OH⁸⁺ at a bond length of 0.25: bounding the mean inverse distance from the nucleus of charge 1 from both sides by a moment bootstrap

An electron moves around two fixed nuclei on the z axis: A, of charge 8, at z = −0.125, and B, of charge 1, at z = 0.125. Its distances are a from A and b from B. E is the ground-state energy. In atomic units, without the constant Coulomb energy between A and B,
  H = −∇²/2 + V, with V = −8/a − 1/b.
Take it as known from a trial state that E ≤ −35.8536. The trial state's other means are not bounds, however. The task is to bound the mean inverse distance from the nucleus of charge 1 in the exact state, without a basis set.

The configurations are |a − b| ≤ 0.25 ≤ a + b. Let c = (a² + b² − 0.0625)/(2ab), the cosine of the angle between the directions to A and B. The lowest state is unique and has no nodes, so it is a function of a and b. With Δ = ∇²,
  |∇a|² = 1, |∇b|² = 1, ∇a·∇b = c, Δa = 2/a, Δb = 2/b.
The quantity to bound is the mean of O = 1/b. In the trial state, which comes from a large variational calculation, this mean is about 3.93 (computed).

Let ψ be the lowest state, ⟨X⟩ the mean of X with weight |ψ|², and g = ∇ ln ψ. For any function f, ⟨f(H − E)⟩ = 0, which after integrating by parts reads
  ⟨f|g|²/2 + f(V − E) − Δf/4⟩ = 0.
For any vector field Y, integrating by parts gives
  ⟨Y·g + div Y/2⟩ = 0,
where div(h∇v) = ∇h·∇v + hΔv. Here Y and ∇f must stay bounded near the charges, have no jumps, and grow at most like a power, so that no boundary term is left. The bootstrap keeps a few of these identities, forgets that they come from a wave function, and allows any probability distribution of the configuration and of g that satisfies them. The bound is the most extreme mean of any allowed distribution. An identity that this distribution already satisfies can't improve it alone. One that it violates may not either, if other distributions tie with it. To prove a bound, add the identities with multipliers, so that f and Y become sums. Completing the square in g gives
  ⟨f(V − E) − Δf/4 + div Y/2 − |Y|²/(2f)⟩ ≤ 0, provided that f ≥ 0.
As f ≥ 0, this stays true with E raised to −35.8536. Call the function in these brackets U. Then if O + U ≥ C everywhere, ⟨O⟩ ≥ C, and if O − U ≤ C everywhere, ⟨O⟩ ≤ C. “Proved” means that this was verified rigorously for all configurations by Bernstein subdivision. Proved bounds are rounded outwards. Limits are for ε → 0⁺, and a vanishing probability can still add to a mean that is large there. The distributions are rounded, so they meet even the kept identities only to within about 3% of their terms.

Each round scans a list of 27 simple identities for single additions, taking each f with its matching Y. It also looks for groups, by adding all the identities up to some degree and, if they gain, dropping the least useful in turn. It sets aside additions that gain too little, are numerically doubtful, or would bring more than 6 new identities or 14 in all. Of the rest it keeps the one with the largest estimate of ln(old gap/new gap)/(n + 1), even if another has a better bound. Here n is the number of identities added, and the gap is to the trial state's mean of O. Any other additions shown are picked afterwards, and only if their bounds are worse and don't nearly tie. The tests on the distributions also come afterwards, and play no part in the choice.

First the lower bound. Start with (1), (2) and (3):
  (1) f = 1: ⟨|g|²⟩/2 − 8⟨1/a⟩ − ⟨1/b⟩ − E = 0.
  (2) Y = ∇a: ⟨∇a·g⟩ + ⟨1/a⟩ = 0.
  (3) Y = ∇b: ⟨∇b·g⟩ + ⟨1/b⟩ = 0.
With f = 1 and Y = 8∇a, ⟨O⟩ ≥ 3.853 is proved.
The allowed distribution with the smallest ⟨O⟩ is about this one (computed), which no wave function has:
  probability 0.74 at a = 0.2, b = 0.45 (on the axis, on the side of A), with g = −8∇a
  probability 0.14 at a = 0.15, b = 0.1 (between A and B, on the side of B), with g = −8∇a
  probability 0.12 at a = 0.1, b = 0.15 (between A and B, on the side of A), with g = −8∇a
  probability 2.2ε at a = ε, b = 0.25 + ε (at A), with g = −8∇a

Round 1. Some of the candidate identities, tested on this distribution with E = −35.8536:
  (4) f = ab: ⟨ab|g|²⟩/2 − ⟨a/b⟩/2 − ⟨b/a⟩/2 − ⟨a⟩ − 8⟨b⟩ − ⟨c⟩/2 − E⟨ab⟩ = 0.
    Here the left side is 2.26 − 0.31 − 1.24 − 0.18 − 2.92 − 0.24 + 2.53 ≈ −0.10.
  (5) Y = ab∇a: ⟨ab∇a·g⟩ + 3⟨b⟩/2 + ⟨ac⟩/2 = 0.
    Here the left side is −0.564 + 0.548 + 0.058 ≈ 0.042.
  (6) Y = ab∇b: ⟨ab∇b·g⟩ + 3⟨a⟩/2 + ⟨bc⟩/2 = 0.
    Here the left side is −0.502 + 0.272 + 0.151 ≈ −0.079.
  (7) f = b: ⟨b|g|²⟩/2 − ⟨1/b⟩/2 − 1 − 8⟨b/a⟩ − E⟨b⟩ = 0.
    Here the left side is 11.7 − 1.9 − 1.0 − 19.9 + 13.1 ≈ 2.0.
  (8) Y = b∇a: ⟨b∇a·g⟩ + ⟨b/a⟩ + ⟨c⟩/2 = 0.
    Here the left side is −2.92 + 2.49 + 0.24 ≈ −0.19.
  (9) Y = b∇b: ⟨b∇b·g⟩ + 3/2 = 0.
    Here the left side is −2.41 + 1.50 ≈ −0.91.
  (10) Y = a∇a: ⟨a∇a·g⟩ + 3/2 = 0.
    Here the left side is −1.45 + 1.50 ≈ 0.05.
  (11) f = a: ⟨a|g|²⟩/2 − ⟨1/a⟩/2 − 8 − ⟨a/b⟩ − E⟨a⟩ = 0.
    Here the left side is 5.79 − 4.02 − 8.00 − 0.62 + 6.49 ≈ −0.36.
  (12) Y = a∇b: ⟨a∇b·g⟩ + ⟨a/b⟩ + ⟨c⟩/2 = 0.
    Here the left side is −0.920 + 0.619 + 0.240 ≈ −0.061.
Adding identities to those kept so far would give (computed):
  (4), (5) and (6): no gain (meaning under about 1% of what is left to gain)
  (7), (8), (9), (10) and (11): ⟨O⟩ ≥ 3.910
  (10), (11) and (12): no gain
Keep (7), (8), (9), (10) and (11). Leaving one of them out would give, for example (computed):
  (7), (8), (9) and (10) alone: ⟨O⟩ ≥ 3.905
  (7), (8), (9) and (11) alone: ⟨O⟩ ≥ 3.904
With f = 1.03038 − 0.053a + 0.6742b and Y = (8.14 − 0.5a + 5.7b)∇a + (0.3807 + 0.06b)∇b, ⟨O⟩ ≥ 3.909 is proved.
The allowed distribution with the smallest ⟨O⟩ is about this one (computed), which no wave function has:
  probability 0.29 at a = 0.246, b = 0.205 (on the side of B), with g = −7.95∇a − 0.34∇b
  probability 0.26 at a = 0.145, b = 0.226 (on the side of A), with g = −7.96∇a − 0.34∇b
  probability 0.17 at a = 0.167, b = 0.417 (on the axis, on the side of A), with g = −8.01∇a − 0.31∇b
  probability 0.15 at a = 0.047, b = 0.243 (on the side of A), with g = −7.97∇a − 0.33∇b
  probability 0.13 at a = 0.14, b = 0.39 (on the axis, on the side of A), with g = −8∇a − 0.31∇b
  probability 0.021ε at a = 1/ε, b = 1/ε + 0.25 (far away, on the axis, on the side of A), with g = −8.37∇a − 0.097∇b

Round 2. Some of the candidate identities, tested on this distribution with E = −35.8536:
  (13) f = b³: ⟨b³|g|²⟩/2 − 3⟨b⟩ − 8⟨b³/a⟩ − ⟨b²⟩ − E⟨b³⟩ = 0.
    Here the left side tends to +∞.
  (14) Y = b³∇b: ⟨b³∇b·g⟩ + 5⟨b²⟩/2 = 0.
    Here the left side tends to −∞.
  (15) Y = b³∇a: ⟨b³∇a·g⟩ + ⟨b³/a⟩ + 3⟨b²c⟩/2 = 0.
    Here the left side tends to −∞.
  (16) f = a²: ⟨a²|g|²⟩/2 − 3/2 − ⟨a²/b⟩ − 8⟨a⟩ − E⟨a²⟩ = 0.
    Here the left side tends to +∞.
  (17) Y = a²∇a: ⟨a²∇a·g⟩ + 2⟨a⟩ = 0.
    Here the left side tends to −∞.
  (18) Y = a²∇b: ⟨a²∇b·g⟩ + ⟨a²/b⟩ + ⟨ac⟩ = 0.
    Here the left side tends to −∞.
  (12) as above.
    Here the left side is −0.871 + 0.659 + 0.223 ≈ 0.011.
Adding identities to those kept so far would give (computed):
  (13), (14) and (15): ⟨O⟩ ≥ 3.9193
  (16), (17) and (18): ⟨O⟩ ≥ 3.9111
  (12): no gain
Keep (13), (14) and (15). Leaving one of them out would give, for example (computed):
  (13) and (14) alone: ⟨O⟩ ≥ 3.9175
  (13) and (15) alone: ⟨O⟩ ≥ 3.9186
With f = 1.1065 − 0.174a + 0.783b + 0.107b³ and Y = (8.657 − 1.5a + 6.7b + 0.8b³)∇a + (0.4577 + 0.11b + 0.1b³)∇b, ⟨O⟩ ≥ 3.9189 is proved.
One more round was tried, but did not end in a better proved bound.

Now the upper bound. Start with (1), (2) and (3).
With f = 0.3 and Y = 2.4∇a + 1.3∇b, ⟨O⟩ ≤ 12.1 is proved.
The allowed distribution with the largest ⟨O⟩ is about this one (computed), which no wave function has:
  probability 1 at a = 0.2, b = 0.45 (on the axis, on the side of A), with g = −8∇a − 4.33∇b
  probability 9.8ε at a = 0.25 + ε, b = ε (at B), with g = −8∇a − 4.33∇b
  probability 7ε at a = ε, b = 0.25 + ε (at A), with g = −8∇a − 4.33∇b

Round 1. Some of the candidate identities, tested on this distribution with E = −35.8536:
  (7) as above.
    Here the left side is 34.2 − 6.0 − 1.0 − 32.0 + 16.1 ≈ 11.3.
  (8) as above.
    Here the left side is −5.55 + 4.00 + 0.50 ≈ −1.05.
  (9) as above.
    Here the left side is −5.55 + 1.50 ≈ −4.05.
  (10) as above.
    Here the left side is −2.47 + 1.50 ≈ −0.97.
  (11) as above.
    Here the left side is 15.2 − 6.0 − 8.0 − 2.9 + 7.2 ≈ 5.5.
  (12) as above.
    Here the left side is −2.47 + 2.89 + 0.50 ≈ 0.92.
Adding identities to those kept so far would give (computed):
  (7), (8), (9) and (10): ⟨O⟩ ≤ 5.1
  (10), (11) and (12): ⟨O⟩ ≤ 6.1
Keep (7), (8), (9) and (10). Leaving one of them out would give, for example (computed):
  (7), (8) and (9) alone: ⟨O⟩ ≤ 6.4
  (7), (8) and (10) alone: ⟨O⟩ ≤ 10.5
With f = 0.234 and Y = (0.9 − a + 4b)∇a + (1.3 − 3b)∇b, ⟨O⟩ ≤ 5.1 is proved.

Round 2. Some of the candidate identities:
  (19) f = b²: ⟨b²|g|²⟩/2 − 3/2 − 8⟨b²/a⟩ − ⟨b⟩ − E⟨b²⟩ = 0.
  (20) Y = b²∇b: ⟨b²∇b·g⟩ + 2⟨b⟩ = 0.
  (21) Y = b²∇a: ⟨b²∇a·g⟩ + ⟨b²/a⟩ + ⟨bc⟩ = 0.
Adding identities to those kept so far would give (computed):
  (4), (5) and (6): ⟨O⟩ ≤ 4.95
  (11) and (12): ⟨O⟩ ≤ 5.03
  (19), (20) and (21): ⟨O⟩ ≤ 4.50
Keep (19), (20) and (21). Leaving one of them out would give, for example (computed):
  (19) and (20) alone: ⟨O⟩ ≤ 4.58
  (19) and (21) alone: ⟨O⟩ ≤ 4.94
With f = 0.402 − 0.75b + 0.5b² and Y = (1.7 − 0.7a + 3b − 7b²)∇a + (1.2 − 5.7b + 7b²)∇b, ⟨O⟩ ≤ 4.53 is proved.
The allowed distribution with the largest ⟨O⟩ is about this one (computed), which no wave function has:
  probability 0.45 at a = 0.183, b = 0.297 (on the side of A), with g = −8.26∇a − 0.56∇b
  probability 0.24 at a = 0.18, b = 0.43 (on the axis, on the side of A), with g = −9.13∇a − 0.25∇b
  probability 0.16 at a = 0.0415, b = 0.2085 (between A and B, on the side of A), with g = −7.45∇a − 1.2∇b
  probability 0.15 at a = 0.342, b = 0.092 (on the axis, on the side of B), with g = −4.97∇a − 2.18∇b

Round 3. Some of the candidate identities, tested on this distribution with E = −35.8536:
  (11) as above.
    Here the left side is 6.37 − 4.04 − 8.00 − 0.97 + 6.58 ≈ −0.06.
  (12) as above.
    Here the left side is −1.15 + 0.97 + 0.24 ≈ 0.06.
  (5) as above.
    Here the left side is −0.426 + 0.426 + 0.066 ≈ 0.066.
  (17) as above.
    Here the left side is −0.329 + 0.367 ≈ 0.038.
Adding identities to those kept so far would give (computed):
  (11) and (12): ⟨O⟩ ≤ 4.44
  (5): ⟨O⟩ ≤ 4.30
  (12): ⟨O⟩ ≤ 4.45
  (17): ⟨O⟩ ≤ 4.46
Keep (5). With f = 0.4743 − 0.76b + 0.4b² and Y = (2.3 − 1.3a + 3b + 3ab − 9b²)∇a + (1.19 − 5.7b + 7b²)∇b, ⟨O⟩ ≤ 4.32 is proved.
The allowed distribution with the largest ⟨O⟩ is about this one (computed), which no wave function has:
  probability 0.541 at a = 0.16, b = 0.258 (on the side of A), with g = −7.84∇a − 0.61∇b
  probability 0.26 at a = 0.153, b = 0.403 (on the axis, on the side of A), with g = −8.73∇a − 0.13∇b
  probability 0.097 at a = 0.035, b = 0.215 (between A and B, on the side of A), with g = −7.61∇a − 0.87∇b
  probability 0.063 at a = 0.31, b = 0.06 (on the axis, on the side of B), with g = −4.88∇a − 2.03∇b
  probability 0.039 at a = 0.8, b = 0.55 (on the axis, on the side of B), with g = −8.5∇a − 0.97∇b

Round 4. Some of the candidate identities, tested on this distribution with E = −35.8536:
  (11) as above.
    Here the left side is 6.33 − 4.05 − 8.00 − 0.83 + 6.47 ≈ −0.08.
  (12) as above.
    Here the left side is −1.06 + 0.83 + 0.23 ≈ 0.00.
  (17) as above.
    Here the left side is −0.445 + 0.361 ≈ −0.084.
  (16) as above.
    Here the left side is 1.96 − 1.50 − 0.22 − 1.44 + 1.83 ≈ 0.63.
  (18) as above.
    Here the left side is −0.379 + 0.216 + 0.118 ≈ −0.045.
Adding identities to those kept so far would give (computed):
  (11) and (12): no gain
  (17): ⟨O⟩ ≤ 4.25
  (12) and (17): ⟨O⟩ ≤ 4.15
  (12): no gain
  (16), (17) and (18): ⟨O⟩ ≤ 4.23
  (18): ⟨O⟩ ≤ 4.28
Keep (12) and (17). With f = 0.5589 − 0.831b + 0.4b² and Y = (3.661 − 1.8a − 0.6b − 4a² + 7.3ab − 8b²)∇a + (0.6817 + 2a − 4.5b + 6b²)∇b, ⟨O⟩ ≤ 4.17 is proved.

Together, 3.9189 ≤ ⟨O⟩ ≤ 4.17.